Free energy of the three-state Potts antiferromagnet on a two-dimensional net with coordination 4, 5 and 7

The infinite net has sites A, B and C in each cell (x,y). The bonds are A–A(0,1), A–C, A–C(0,−1), B–B(0,1), B–C, B–C(−1,0), B–C(0,−1), C–C(0,1) and their translates, where a bare letter means cell 0. Each site has one of the colours a, b, c, and δᵢⱼ is 1 for equal colours and 0 otherwise. The Boltzmann weight has a factor (1/3)^δᵢⱼ for each bond. Z sums these weights on a box of N sites with free boundaries. Bound p = lim (ln Z)/N, which is −βf per site.

Bounds are rounded outwards (lower ones down, upper ones up). Gaps and percentages come from the printed numbers.

Label sublattices by y mod 3, and give the states a, b, c independent probabilities (2/13, 2/13, 9/13) on A₀; (9/13, 2/13, 2/13) on A₁; (2/13, 9/13, 2/13) on A₂; (5/32, 1/16, 25/32) on B₀; (25/32, 5/32, 1/16) on B₁; (1/16, 25/32, 5/32) on B₂; (1/11, 19/22, 1/22) on C₀; (1/22, 1/11, 19/22) on C₁; (19/22, 1/22, 1/11) on C₂. By Gibbs–Bogoliubov, p is at least any state's entropy plus its mean log weight, here 0.6573 + 0.4455 ln(1/3), so p ≥ 0.1678.

Order the sites by y, then x, then letter, and write the weight as a product of one factor W per site, which depends on that site and on a few earlier ones, its shield. Summing over the last site turns its W into a number R(shield), and so on backwards, so each site multiplies Z by between min R and max R. Moving a positive factor from some sites in one W to their translates in another leaves p unchanged, and can make R more even. Each site is numbered 0, and its shield 1, 2, … is the first k of its list, but always includes those before the semicolon, with which it interacts.
A: C(0,−1), A(0,−1); C(−1,0), C(1,−1), B(0,−1), B(1,−1), C(2,−1), B(−1,0)
B: C(−1,0), C(0,−1), B(0,−1); A, C(1,−1), B(1,−1), B(−1,0), A(−1,0)
C: B, A, C(0,−1); C(1,−1), B(1,−1), C(−1,0), C(2,−1), A(1,−1)
Shield states are listed up to permuting the colours.

With nothing moved, only the sites that interact with site 0 matter.
A: W = (1/3)^(δ₀₁ + δ₀₂), so R(aa) = 1/9 + 2 = 19/9, R(ab) = 2×1/3 + 1 = 5/3.
B: W = (1/3)^(δ₀₁ + δ₀₂ + δ₀₃), so R(aaa) = 1/27 + 2 = 55/27, R(aab) = R(aba) = R(abb) = 1/9 + 1/3 + 1 = 13/9, R(abc) = 3×1/3 = 1.
C: W = (1/3)^(δ₀₁ + δ₀₂ + δ₀₃), so R(aaa) = 1/27 + 2 = 55/27, R(aab) = R(aba) = R(abb) = 1/9 + 1/3 + 1 = 13/9, R(abc) = 3×1/3 = 1.
Hence 5/3 × 1 × 1 ≤ e^(3p) ≤ 19/9 × 55/27 × 55/27, and 0.170 ≤ p ≤ 0.724.

At k = 2, move factors from 1,2 of A to 0,2 of C; 2,3 of B to 0,1 of C and 1,3 of C to 0,2 of B.
A: W = (1/3)^(δ₀₁ + δ₀₂) · (4/5)^δ₁₂, so R(aa) = 4/45 + 2×4/5 = 76/45, R(ab) = 2×1/3 + 1 = 5/3.
B: W = (1/3)^(δ₀₁ + δ₀₂ + δ₀₃) · (3/4)^(−δ₀₂ + δ₂₃), so R(aaa) = 1/27 + 2×3/4 = 83/54, R(aab) = 4/27 + 1/3 + 1 = 40/27, R(aba) = 1/9 + 4/9 + 1 = 14/9, R(abb) = R(abc) = 1/4 + 1/9 + 3/4 = 10/9.
C: W = (1/3)^(δ₀₁ + δ₀₂ + δ₀₃) · (5/4)^δ₀₂ · (4/3)^(δ₀₁ − δ₁₃), so R(aaa) = 5/108 + 2×3/4 = 167/108, R(aab) = 5/27 + 1/3 + 1 = 41/27, R(aba) = 1/9 + 5/16 + 3/4 = 169/144, R(abb) = 4/9 + 5/36 + 1 = 19/12, R(abc) = 4/9 + 5/12 + 1/3 = 43/36.
Hence 5/3 × 10/9 × 169/144 ≤ e^(3p) ≤ 76/45 × 14/9 × 19/12, and 0.258 ≤ p ≤ 0.476.

At k = 4, move factors from 1,2 of A to 0,2 of C; 2,3 of B to 0,1 of C; 2,3 of C to 0,1 of A; 1,2 of C to 0,4 of B and 1,3 of C to 0,2 of B.
A: W = (1/3)^(δ₀₁ + δ₀₂) · (4/5)^δ₁₂ · (11/9)^δ₀₁, so R(aaaa) = R(aaab) = R(aaba) = R(aabb) = R(aabc) = 44/405 + 2×4/5 = 692/405, and otherwise R = 47/27.
B: W = (1/3)^(δ₀₁ + δ₀₂ + δ₀₃) · (3/4)^δ₂₃ · (7/6)^δ₀₄ · (6/5)^δ₀₂, so R(aaaa) = 277/180, R(aaab) = 199/120, R(aaba) = 67/45, R(aabb) = 137/90, R(aabc) = 49/30, R(abaa) = 413/270, R(abab) = 71/45, R(abac) = 1/9 + 2/5 + 7/6 = 151/90, R(abba) = 137/120, R(abbb) = 1/4 + 7/60 + 3/4 = 67/60, R(abbc) = 49/40, R(abca) = R(abcc) = 101/90, R(abcb) = 17/15.
C: W = (1/3)^(δ₀₁ + δ₀₂ + δ₀₃) · (5/4)^δ₀₂ · (4/3)^δ₀₁ · (9/11)^δ₂₃ · (6/7)^δ₁₂ · (5/6)^δ₁₃, so R(aaaa) = R(aaab) = 25/693 + 2×45/77 = 835/693, R(aaba) = R(aabb) = R(aabc) = 10/63 + 2/7 + 6/7 = 82/63, R(abaa) = R(abab) = R(abac) = 10/81 + 25/72 + 5/6 = 845/648, R(abba) = R(abbb) = R(abbc) = 4/11 + 5/44 + 9/11 = 57/44, R(abca) = R(abcb) = R(abcc) = 4/9 + 5/12 + 1/3 = 43/36.
Hence 692/405 × 67/60 × 43/36 ≤ e^(3p) ≤ 47/27 × 151/90 × 845/648, and 0.274 ≤ p ≤ 0.446.

Next, arbitrary moved factors are optimized for each side separately, the lower one by a local search. The upper bound is then the Markov entropy decomposition, which replaces the entropy per site by that of a site given its shield. Gaps are relative to Δ = p − 0.1221, the gain over uniformly random states, which is 0.256 at the midpoint of the best bounds.
k | shield states | p ≥ | p ≤ | gap/Δ | time
2 | 12 | 0.280 | 0.456 | 69% | 0.08 s
3 | 15 | 0.280 | 0.456 | 69% | 0.08 s
4 | 42 | 0.320 | 0.428 | 42% | 0.1 s
5 | 123 | 0.346 | 0.400 | 21% | 0.1 s
6 | 366 | 0.368 | 0.392 | 9.4% | 0.3 s
7 | 1,095 | 0.369 | 0.391 | 8.6% | 0.8 s
8 | 3,282 | 0.370 | 0.387 | 6.6% | 4 s

Adding B(1,−1) for A, B(1,−1) for B and C(−1,0) for C at k = 6 divides the gap by 2.3, while adding C(−1,0) for A at k = 3 doesn't change it to the digits shown. The Bethe approximation, 0.4284, lies 16% of Δ above the best upper bound. At k = 6, the upper bound is 0.724 with nothing moved, no better with one-site factors, 0.414 with pairs, 0.393 with triples and 0.392 with four-site factors, as with all factors.

The local distribution that attains the k = 8 upper bound has, uncertified, ⟨δᵢⱼ⟩ = 0.169, against 0.167 in the product state. With the weight (1/3)^(δᵢⱼ) changed to w^(δᵢⱼ), w = 4/15 gives p ≤ 0.295 and w = 5/12 gives p ≤ 0.496. As p is convex in ln w, with slope (8/3)⟨δᵢⱼ⟩, chords to p ≥ 0.370 prove 0.126 ≤ ⟨δᵢⱼ⟩ ≤ 0.212, averaged over bonds. For the entropy s = p − (8/3)⟨δᵢⱼ⟩ ln(1/3) that means 0.73 ≤ s ≤ 1.01, out of ln 3 = 1.099.